Closing the window from above

Example 1: CuClH⁺ with its Cu–H bond stretched to 2.05 Å (triplet), in 6-31G

CuClH⁺, bent to 120°, with its Cu–H bond stretched from 1.51 to 2.05 Å. Its nuclei are fixed at these points, in Å:
Cu 0.068 −0.71 0
Cl −0.019 1.318 0
H −1.661 −1.811 0
We keep 18 electrons in 28 localized ROHF/6-31G orbitals of the triplet, and freeze 28 core electrons. Filled in Hartree–Fock: 1 = dyz(Cu), 2 = dxy(Cu), 3 = dxz(Cu), 4 = d(Cu), 5 = σ(Cu–Cl), 6 = s(Cl), 7 = p(Cl), 8 = pz(Cl). Half filled: 9 = d′(Cu), 10 = s(H). Empty: 11 = σ*(Cu–Cl). Outer (empty, and beyond the valence shells): 12–23 = s, px, py, pz, px′, py′, pz′, dxy, dyz, dz², dxz, dx²−y² on Cu; 24–27 = s, px, py, pz on Cl; 28 = s on H.

H is the Hamiltonian in these orbitals, defined by its integrals rounded to doubles, and E₀ is its lowest triplet energy, in this finite basis and not the continuum. Energies are in millihartree, measured from the Hartree–Fock energy, rounded to −2098.35452 hartree. Hartree–Fock means the solution that our iterations reach, which need not be the lowest. Bounds are proved, rounding errors included, and other numbers are only computed. The bounds are rounded outwards, and the windows between them come from the printed numbers. A solve can stop short of its optimum, usually by under 0.1 millihartree, so two solves of the same program can differ slightly.

The energy of any triplet is an upper bound on E₀. There are C(28,10)·C(28,8) ≈ 4.1×10¹³ determinants with S_z = 1, so we use selected configuration interaction. It repeatedly adds the configurations with the largest second-order energy per determinant, and diagonalizes again. A configuration holds every determinant with given orbital occupations, so the spin can be made exact. We then round the coefficients to integers that keep it exact, and sum the density matrices in integer arithmetic.

To gauge the correlation, we look at some of the strongest pair excitations, which move both electrons of a filled orbital i to an empty one a. Each couples to Hartree–Fock by K = (ia|ia) and lies Δ above it, so mixing in that one alone changes the energy by Δ/2 − √(Δ²/4 + K²).
Pair excitations: dxz(Cu) → outer dxz(Cu) has K = 187 and Δ = 4764, which give −7.3; dyz(Cu) → outer dyz(Cu) has K = 185 and Δ = 4835, which give −7.1; dxy(Cu) → outer dxy(Cu) has K = 183 and Δ = 4852, which give −6.9; d(Cu) → outer dz²(Cu) has K = 138 and Δ = 4816, which give −4.0; pz(Cl) → outer pz(Cl) has K = 73 and Δ = 1673, which give −3.2.

How fast the energy converges depends on the orbitals, so we try several kinds at equal size, drop the worst as we go, and grow the rest. Canonical orbitals diagonalize the Fock matrix, and MP2 natural orbitals diagonalize MP2's density matrix, in both cases without mixing orbitals of different Hartree–Fock occupation. The plain natural orbitals diagonalize the whole one-electron density matrix from a rough solve of the lower-bound program in the row “T2′ in full” below. We first grow two or more small pilot states, from starting points that the rough solve suggests. In each kind of orbitals we then start from the configurations nearest the occupations of the most promising pilot. If those configurations hold more than one low state, we try up to five and keep the best. The correction is that of second-order perturbation theory, and is no bound. Where a second-order correction has too many terms to sum, we estimate it from a random sample of them.

With about 2,000 determinants:
orbitals | weight of the leading configuration | E₀ ≤ | correction | their sum
canonical | 0.86 | −162.31 | −40.20 | −202.51
MP2 natural | 0.62 | −167.70 | −40.97 | −208.67
natural | 0.93 | −151.54 | −70.63 | −222.17
localized | 0.89 | −172.25 | −33.08 | −205.33

With about 7,000 determinants:
orbitals | weight of the leading configuration | E₀ ≤ | correction | their sum
canonical | 0.78 | −183.64 | −26.85 | −210.49
MP2 natural | 0.53 | −187.48 | −21.99 | −209.47
natural | 0.92 | −177.27 | −41.59 | −218.86
localized | 0.82 | −188.83 | −22.51 | −211.34
We drop the natural orbitals.

With about 20,000 determinants:
orbitals | weight of the leading configuration | E₀ ≤ | correction | their sum
canonical | 0.72 | −193.45 | −18.59 | −212.04
MP2 natural | 0.47 | −196.18 | −17.28 | −213.46
localized | 0.75 | −197.14 | −12.04 | −209.18
We drop the canonical orbitals.

With about 80,000 determinants:
orbitals | weight of the leading configuration | E₀ ≤ | correction | their sum
MP2 natural | 0.48 | −203.93 | −8.52 | −212.45
localized | 0.69 | −204.48 | −8.26 | −212.74

With about 300,000 determinants:
orbitals | weight of the leading configuration | E₀ ≤ | correction | their sum
MP2 natural | 0.48 | −208.74 | −4.71 | −213.45
localized | 0.65 | −208.94 | −4.07 | −213.01

With about 1 million determinants:
orbitals | weight of the leading configuration | E₀ ≤ | correction | their sum
MP2 natural | 0.49 | −211.27 | −2.59 | −213.86
localized | 0.64 | −211.35 | −2.26 | −213.61

With about 3 million determinants:
orbitals | weight of the leading configuration | E₀ ≤ | correction | their sum
MP2 natural | 0.49 | −212.43 | −1.31 | −213.74
localized | 0.63 | −212.54 | −1.10 | −213.64

The best is −212.54, in localized orbitals. Extrapolating their last two energies linearly to zero correction suggests E₀ ≈ −212.54 − 1.10·1.19/1.16 = −213.67.

To see which configurations matter, we also grow a small state in the localized orbitals. It starts in the same way, but from the occupations of the best state in the last table. With about 25,000 determinants it gives E₀ ≤ −199.51, and second-order perturbation theory would lower its energy by 9.6. Here are some of its leading configurations, listing at most twelve double excitations, where ² marks two electrons.
configuration | weight
Hartree–Fock | 0.90
σ(Cu–Cl) → d′(Cu) | 0.027
s(Cl) → d′(Cu) | 0.0071
p(Cl), pz(Cl) → outer px(Cl), outer pz(Cl) | 0.0019
dyz(Cu), dxz(Cu) → outer dyz(Cu), outer dxz(Cu) | 0.0015
dxy(Cu), dxz(Cu) → outer dxy(Cu), outer dxz(Cu) | 0.0015
dyz(Cu), dxy(Cu) → outer dxy(Cu), outer dyz(Cu) | 0.0015
dxz(Cu), d(Cu) → outer dz²(Cu), outer dxz(Cu) | 0.0015
σ(Cu–Cl)² → σ*(Cu–Cl)² | 0.0014
σ(Cu–Cl) → σ*(Cu–Cl) | 0.0014
p(Cl) → s(H) | 0.0014
pz(Cl)² → outer pz(Cl)² | 0.0013
By the number of electrons moved from their Hartree–Fock orbitals:
electrons moved | determinants | weight
0 | 1 | 0.8997
1 | 295 | 0.0431
2 | 11,000 | 0.0553
3 | 5,500 | 0.0012
4 | 8,400 | 7.4×10⁻⁴
5 | 67 | 2.2×10⁻⁶
6 | 48 | 5.5×10⁻⁷

Only a lower bound can prove how near we are to E₀.

A lower bound L comes from a semidefinite program that writes H − L as a sum of squares, plus terms that vanish at this electron number and spin. The P, Q and G conditions supply the squares O†O in which O is a sum of terms a_p a_q (P), of terms a†_p a†_q (Q), or of terms a†_p a_q and a constant (G). The T2′ condition supplies (C + u)†(C + u) + (C + v)(C + v)†, whose three-body parts cancel. Here C is a sum of cubic terms a†_p a_q a_r, and u and v are sums of single annihilators. The T1 condition supplies C†C + CC† with C a sum of terms a_p a_q a_r. We take the state with S_z = S, and call cubic terms doublet or quartet as they change S_z by ½ or 3/2. The quartet part of T2′ has no u or v, so it is plain T2. The dual program minimizes the energy over one- and two-electron density matrices that give the vanishing terms a zero mean and no allowed square a negative one. No real state need have these relaxed density matrices. A square's mean is a quadratic form in its coefficients, so each condition says that this form's matrix has no negative eigenvalue. To write it, we normal-order the terms with respect to Hartree–Fock, and count distinct products of spin-orbital operators as orthonormal.

In the tables of lower bounds, each row adds its own conditions to P, Q and G. T2′ there means its doublet part. Before the bound comes the lowest eigenvalue of the added matrix at the relaxed density matrices of P, Q and G, in thousandths. A negative eigenvalue is a violation, and any above −0.05 is shown as 0.
conditions | T2′ triples | lowest eigenvalue | E₀ ≥ | window
P, Q and G alone | 0 | – | −279.92 | 67.38
T1 | – | −10.3 | −263.10 | 50.56
T2′ in full | 21952 | −39.0 | −222.36 | 9.82
So −222.36 ≤ E₀ ≤ −212.54. If the extrapolation is right, 1.13 of that window is the trial state's error and 8.69 the lower bound's.

Example 2: NiO₂⁻ with its Ni–O2 and Ni–O3 bonds stretched to 1.90 Å (quartet), in 6-31G

The definitions and methods carry over from above, with every symbol now referring to this example.

NiO₂⁻, linear at the metal, with its Ni–O2 and Ni–O3 bonds stretched from 1.62 to 1.90 Å. Its nuclei are fixed at these points, in Å:
Ni 0 0 0
O2 0 0 1.9
O3 0 0 −1.9
We keep 23 electrons in 34 localized ROHF/6-31G orbitals of the quartet, and freeze 22 core electrons. Filled in Hartree–Fock: 1 = dxz(Ni), 2 = dxy(Ni), 3 = d(Ni), 4 = σ(Ni–O3), 5 = s(O2), 6 = pz(O2), 7 = py(O2), 8 = s(O3), 9 = py(O3), 10 = px(O3). Half filled: 11 = d′(Ni), 12 = dyz(Ni), 13 = px(O2). Empty: 14 = σ*(Ni–O3). Outer (empty, and beyond the valence shells): 15–26 = s, px, py, pz, px′, py′, pz′, dxy, dyz, dz², dxz, dx²−y² on Ni; 27–30 = s, px, py, pz on O2; 31–34 = s, px, py, pz on O3.

H is the Hamiltonian in these orbitals, defined by its integrals rounded to doubles, and E₀ is its lowest quartet energy, in this finite basis and not the continuum. Energies are in millihartree, measured from the Hartree–Fock energy, rounded to −1656.22060 hartree.

The energy of any quartet is an upper bound on E₀. There are C(34,13)·C(34,10) ≈ 1.2×10¹⁷ determinants with S_z = 1.5, so we use selected configuration interaction.

Pair excitations: py(O2) → outer py(O2) has K = 155 and Δ = 2473, which give −9.7; σ(Ni–O3) → σ*(Ni–O3) has K = 95 and Δ = 957, which give −9.3; px(O3) → outer px(O3) has K = 146 and Δ = 2435, which give −8.7; dxy(Ni) → outer dxy(Ni) has K = 178 and Δ = 4376, which give −7.2.

With about 2,000 determinants:
orbitals | weight of the leading configuration | E₀ ≤ | correction | their sum
canonical | 0.92 | −274.30 | −128.53 | −402.83
MP2 natural | 0.89 | −321.91 | −84.59 | −406.50
natural | 0.80 | −212.25 | −269.84 | −482.09
localized | 0.91 | −317.93 | −76.98 | −394.91

With about 9,000 determinants:
orbitals | weight of the leading configuration | E₀ ≤ | correction | their sum
canonical | 0.89 | −338.58 | −72.48 | −411.06
MP2 natural | 0.87 | −356.69 | −56.92 | −413.61
natural | 0.80 | −303.57 | −158.65 | −462.22
localized | 0.88 | −353.11 | −53.67 | −406.78
We drop the natural orbitals.

With about 40,000 determinants:
orbitals | weight of the leading configuration | E₀ ≤ | correction | their sum
canonical | 0.86 | −363.69 | −52.79 | −416.48
MP2 natural | 0.84 | −379.41 | −32.57 | −411.98
localized | 0.84 | −374.52 | −39.26 | −413.78
We drop the canonical orbitals.

With about 100,000 determinants:
orbitals | weight of the leading configuration | E₀ ≤ | correction | their sum
MP2 natural | 0.79 | −393.08 | −29.28 | −422.36
localized | 0.79 | −387.60 | −35.49 | −423.09

With about 500,000 determinants:
orbitals | weight of the leading configuration | E₀ ≤ | correction | their sum
MP2 natural | 0.69 | −412.02 | −18.01 | −430.03
localized | 0.68 | −408.74 | −23.71 | −432.45

With about 2 million determinants:
orbitals | weight of the leading configuration | E₀ ≤ | correction | their sum
MP2 natural | 0.55 | −426.00 | −16.79 | −442.79
localized | 0.54 | −424.80 | −18.45 | −443.25

The best is −426.00, in MP2 natural orbitals. Extrapolating their last two energies linearly to zero correction suggests E₀ ≈ −426.00 − 16.79·13.98/1.22 = −618.40.

To see which configurations matter, we also grow a small state in the localized orbitals. With about 25,000 determinants it gives E₀ ≤ −367.99, and second-order perturbation theory would lower its energy by 44.7. Here are some of its leading configurations, listing at most twelve double excitations, where ² marks two electrons.
configuration | weight
Hartree–Fock | 0.86
py(O3) → dyz(Ni) | 0.0070
σ(Ni–O3)² → σ*(Ni–O3)² | 0.0062
σ(Ni–O3), px(O3) → σ*(Ni–O3), outer px(Ni) | 0.0047
σ(Ni–O3), py(O3) → σ*(Ni–O3), outer py(Ni) | 0.0036
px(O3) → outer px(Ni) | 0.0030
pz(O2), py(O2) → outer py(O2), outer pz(O2) | 0.0026
py(O3), px(O3) → outer px(O3), outer py(O3) | 0.0025
py(O2)² → outer py(O2)² | 0.0024
py(O3), px(O3) → outer px(Ni), outer py(Ni) | 0.0022
px(O3)² → outer px(Ni)² | 0.0021
d(Ni), py(O3) → dyz(Ni), σ*(Ni–O3) | 0.0019
py(O3)² → outer py(O3)² | 0.0019
px(O3)² → outer px(O3)² | 0.0019
py(O2), px(O2) → outer px(O2), outer py(O2) | 0.0018
py(O3) → outer py(Ni) | 0.0017
d(Ni) → σ*(Ni–O3) | 0.0016
px(O3) → px(O2) | 0.0010
dxz(Ni) → px(O2) | 0.0010
By the number of electrons moved from their Hartree–Fock orbitals:
electrons moved | determinants | weight
0 | 1 | 0.8610
1 | 332 | 0.0229
2 | 12,000 | 0.1117
3 | 3,100 | 0.0020
4 | 9,100 | 0.0024
5 | 2 | 2.0×10⁻⁷
6 | 1 | 5.7×10⁻⁷

Only a lower bound can prove how near we are to E₀.

conditions | T2′ triples | lowest eigenvalue | E₀ ≥ | window
P, Q and G alone | 0 | – | −620.61 | 194.61
T1 | – | −34.0 | −597.12 | 171.12
T2 quartet | – | −41.2 | −598.41 | 172.41
T2′ in full | 39304 | −159.9 | −479.26 | 53.26
So −479.26 ≤ E₀ ≤ −426.00. The extrapolation is therefore too low, by at least 139.14.

Example 3: V(CH₃)₃⁻ with its V–C2, V–C6 and V–C10 bonds stretched to 3.00 Å (doublet), in the valence orbitals of 6-31G

The definitions and methods carry over from above, with every symbol now referring to this example.

V(CH₃)₃⁻, trigonal planar at the metal, with its V–C2, V–C6 and V–C10 bonds stretched from 2.13 to 3.00 Å. Its nuclei are fixed at these points, in Å:
V 0 0 0
C2 1.5 0 2.598
H3 1.688 1.034 2.924
H4 0.913 −0.517 3.371
H5 2.463 −0.517 2.476
C6 1.5 0 −2.598
H7 1.688 1.034 −2.924
H8 2.463 −0.517 −2.476
H9 0.913 −0.517 −3.371
C10 −3 0 0
H11 −3.376 1.034 0
H12 −3.376 −0.517 −0.895
H13 −3.376 −0.517 0.895
We keep 27 electrons in 27 localized ROHF/6-31G valence orbitals of the doublet, freeze 24 core electrons and leave out everything beyond the span of the intrinsic atomic orbitals (built on a minimal ANO-RCC basis, with no 4p shell on V). Filled in Hartree–Fock: 1 = d(V), 2 = σ(V–C2), 3 = σ(V–C6), 4 = σ(V–C10), 5 = σ(C2–H3), 6 = σ(C2–H4), 7 = σ(C2–H5), 8 = σ(C6–H7), 9 = σ(C6–H8), 10 = σ(C6–H9), 11 = σ(C10–H11), 12 = σ(C10–H12), 13 = σ(C10–H13). Half filled: 14 = d′(V). Empty: 15 = dxz(V), 16 = dxy(V), 17 = dyz(V), 18 = s(V) − sp(C2) − sp(C6) − sp(C10), 19 = σ*(C2–H3), 20 = σ*(C2–H4), 21 = σ*(C2–H5), 22 = σ*(C6–H7), 23 = σ*(C6–H8), 24 = σ*(C6–H9), 25 = σ*(C10–H11), 26 = σ*(C10–H12), 27 = σ*(C10–H13).

H is the Hamiltonian in these orbitals, defined by its integrals rounded to doubles, and E₀ is its lowest doublet energy, in this finite basis and not the continuum. Energies are in millihartree, measured from the Hartree–Fock energy, rounded to −1061.36976 hartree.

The energy of any doublet is an upper bound on E₀. There are C(27,14)·C(27,13) ≈ 4.0×10¹⁴ determinants with S_z = 0.5, so we use selected configuration interaction.

Pair excitations: σ(C6–H7) → σ*(C6–H7) has K = 156 and Δ = 1671, which give −14.4; d(V) → dyz(V) has K = 20 and Δ = 42, which give −8.0; d(V) → dxy(V) has K = 20 and Δ = 43, which give −7.9; d(V) → dxz(V) has K = 29 and Δ = 155, which give −5.2; σ(V–C6) → s(V) − sp(C2) − sp(C6) − sp(C10) has K = 44 and Δ = 747, which give −2.6; σ(V–C10) → s(V) − sp(C2) − sp(C6) − sp(C10) has K = 44 and Δ = 752, which give −2.6.

With about 5,000 determinants:
orbitals | weight of the leading configuration | E₀ ≤ | correction | their sum
canonical | 0.89 | −171.54 | −25.08 | −196.62
MP2 natural | 0.89 | −171.76 | −26.23 | −197.99
natural | 0.89 | −174.54 | −25.58 | −200.12
localized | 0.84 | −197.95 | −7.43 | −205.38

With about 20,000 determinants:
orbitals | weight of the leading configuration | E₀ ≤ | correction | their sum
canonical | 0.87 | −185.06 | −16.33 | −201.39
MP2 natural | 0.87 | −185.22 | −16.07 | −201.29
natural | 0.86 | −186.57 | −15.06 | −201.63
localized | 0.80 | −203.25 | −4.02 | −207.27
We drop the canonical orbitals.

With about 60,000 determinants:
orbitals | weight of the leading configuration | E₀ ≤ | correction | their sum
MP2 natural | 0.83 | −190.89 | −12.33 | −203.22
natural | 0.83 | −192.05 | −11.93 | −203.98
localized | 0.77 | −205.51 | −2.56 | −208.07
We drop the MP2 natural orbitals.

With about 300,000 determinants:
orbitals | weight of the leading configuration | E₀ ≤ | correction | their sum
natural | 0.80 | −198.10 | −7.47 | −205.57
localized | 0.75 | −207.38 | −1.03 | −208.41

With about 1 million determinants:
orbitals | weight of the leading configuration | E₀ ≤ | correction | their sum
natural | 0.78 | −202.18 | −5.01 | −207.19
localized | 0.74 | −207.97 | −0.56 | −208.53

With about 3 million determinants:
orbitals | weight of the leading configuration | E₀ ≤ | correction | their sum
natural | 0.77 | −204.79 | −3.14 | −207.93
localized | 0.74 | −208.28 | −0.24 | −208.52

The best is −208.28, in localized orbitals. Extrapolating their last two energies linearly to zero correction suggests E₀ ≈ −208.28 − 0.24·0.31/0.32 = −208.51.

To see which configurations matter, we also grow a small state in the localized orbitals. With about 25,000 determinants it gives E₀ ≤ −203.89, and second-order perturbation theory would lower its energy by 3.6. Here are some of its leading configurations, listing at most twelve double excitations, where ² marks two electrons.
configuration | weight
Hartree–Fock | 0.78
d(V)² → dxy(V)² | 0.035
d(V)² → dyz(V)² | 0.025
d(V)², d′(V) → dxz(V), dxy(V), dyz(V) | 0.022
d(V)² → dxz(V)² | 0.014
σ(C2–H3)² → σ*(C2–H3)² | 0.0066
σ(V–C6)² → [s(V) − sp(C2) − sp(C6) − sp(C10)]² | 0.0028
σ(V–C2)² → [s(V) − sp(C2) − sp(C6) − sp(C10)]² | 0.0028
σ(V–C10)² → [s(V) − sp(C2) − sp(C6) − sp(C10)]² | 0.0027
d(V), d′(V) → dyz(V)² | 0.0017
σ(V–C6) → [s(V) − sp(C2) − sp(C6) − sp(C10)] | 0.0011
σ(V–C2) → [s(V) − sp(C2) − sp(C6) − sp(C10)] | 0.0011
σ(V–C10), σ(C10–H11) → [s(V) − sp(C2) − sp(C6) − sp(C10)], σ*(C10–H11) | 0.0011
σ(V–C10), σ(C10–H13) → [s(V) − sp(C2) − sp(C6) − sp(C10)], σ*(C10–H13) | 0.0011
By the number of electrons moved from their Hartree–Fock orbitals:
electrons moved | determinants | weight
0 | 1 | 0.7826
1 | 234 | 0.0044
2 | 4,800 | 0.1736
3 | 3,500 | 0.0234
4 | 13,000 | 0.0133
5 | 1,400 | 0.0024
6 | 2,100 | 3.4×10⁻⁴
7 | 189 | 6.7×10⁻⁵

Only a lower bound can prove how near we are to E₀.

conditions | T2′ triples | lowest eigenvalue | E₀ ≥ | window
P, Q and G alone | 0 | – | −316.64 | 108.36
T2 quartet | – | −76.3 | −283.01 | 74.73
T2′ in full | 19683 | −231.5 | −215.16 | 6.88
So −215.16 ≤ E₀ ≤ −208.28. If the extrapolation is right, 0.23 of that window is the trial state's error and 6.65 the lower bound's.